A particle in a polyiamond of 18 triangles

·· ·· ·· ▲A ·· ··
▲B ▼C ▲D ▼E ▲F ··
▼G ▲H ▼I ▲J ▼K ▲L
▲M ▼N ▲O ▼P ▲Q ▼R

These equilateral triangles of side 1 are joined along their common edges. Bound the lowest eigenvalue λ₁ of the continuum −∇² with hard walls. How fast do the bounds converge?

Bounds are rounded outwards (lower ones down, upper ones up), and the tabulated levels μ are rounded down. Gaps and errors come from the printed numbers.

The area is 9√3/2, so Faber–Krahn gives λ₁ ≥ 2.331. Along the three lattice directions, chord lengths ℓ are at most (4, 3, 3) in D, E, H, I and N; (3, 3, 3) in F, J, K, O and P; (3, 3, 2) in B, C, G, L, Q and R. Each chord costs at least π²/ℓ², |∇ψ|² is 2/3 of the three squared derivatives' sum, and no triangle, listed or not, has a smaller Σ1/ℓ² than the first, so λ₁ ≥ (2π²/3)(1/16 + 1/9 + 1/9) ≥ 1.873.

Crouzeix–Raviart functions are linear on each triangle and match only at edge midpoints. Their lowest level μ obeys μu = 16u − 4s, where s sums u over the other edges of an edge's two triangles. By Collatz–Wielandt, the largest s/u for any positive u on the 21 inner edges bounds μ from below:

edge | u | s | s/u ≤
AE | 29 | 58 + 39 = 97 | 3.345
BC | 20 | 20 + 47 = 67 | 3.350
BG | 20 | 20 + 47 = 67 | 3.350
CD | 47 | 20 + 58 + 82 = 160 | 3.405
DE | 58 | 29 + 47 + 82 + 39 = 197 | 3.397
DI | 82 | 47 + 58 + 82 + 92 = 279 | 3.403
EF | 39 | 29 + 58 + 45 = 132 | 3.385
FK | 45 | 39 + 74 + 40 = 153 | 3.400
GH | 47 | 20 + 82 + 58 = 160 | 3.405
HI | 82 | 82 + 47 + 58 + 92 = 279 | 3.403
HN | 58 | 47 + 82 + 29 + 39 = 197 | 3.397
IJ | 92 | 82 + 82 + 74 + 74 = 312 | 3.392
JK | 74 | 45 + 92 + 74 + 40 = 251 | 3.392
JP | 74 | 92 + 74 + 45 + 40 = 251 | 3.392
KL | 40 | 45 + 74 + 17 = 136 | 3.400
LR | 17 | 40 + 17 = 57 | 3.353
MN | 29 | 58 + 39 = 97 | 3.345
NO | 39 | 58 + 29 + 45 = 132 | 3.385
OP | 45 | 74 + 39 + 40 = 153 | 3.400
PQ | 40 | 74 + 45 + 17 = 136 | 3.400
QR | 17 | 17 + 40 = 57 | 3.353

So μ ≥ 16 − 4×160/47 = 112/47, from CD and GH. Liu's bound 1/λ₁ ≤ 1/μ + (0.1893h)² allows for what such functions miss on triangles of side h. With h = 1 it gives λ₁ ≥ 2.195. From above, take a continuous piecewise linear ψ with these values on the lattice with h = 1/2, where dots lie on the wall:

                 ·
               ·   ·
     ·   ·   ·   3   ·
   ·   5   8   9   7   ·
 ·   5  11  15  14   8   ·
   ·   8  15  17  14   7   ·
     ·   9  14  14  10   4   ·
   ·   3   7   8   7   4   ·
 ·   ·   ·   ·   ·   ·   ·

With Σψ² = 2458 and Σψψ′ = 6180 over neighbouring pairs, λ₁ ≤ 32(7374 − 6180)/(7374 + 6180) ≤ 2.819. On finer meshes, the same two methods give:

h | edges | μ | lower | upper | gap/upper | time
1/2 | 96 | 2.58308 | 2.5246 | 2.8109 | 10% | 8 ms
1/4 | 408 | 2.634262 | 2.61881 | 2.70079 | 3.0% | 10 ms
1/8 | 1680 | 2.65051 | 2.64658 | 2.67044 | 0.89% | 30 ms
1/16 | 6816 | 2.655675 | 2.654688 | 2.661798 | 0.27% | 0.2 s (also bounding λ₂ to λ₅)

Given λ₂ ≥ 6.11 from the last mesh, Lehmann–Goerisch with 1233 quartic functions narrows this to 2.658155 ≤ λ₁ ≤ 2.658170.

Against λ₁ ≈ 2.658163, halving h divides the lower bound's error by 3.39, 3.40 and 3.33 in turn, and the upper bound's by 3.58, 3.47 and 3.38. The widest corners are 240°, where ψ grows as r^(3/4), so the factor should tend to 2^(3/2) = 2.83 rather than 4.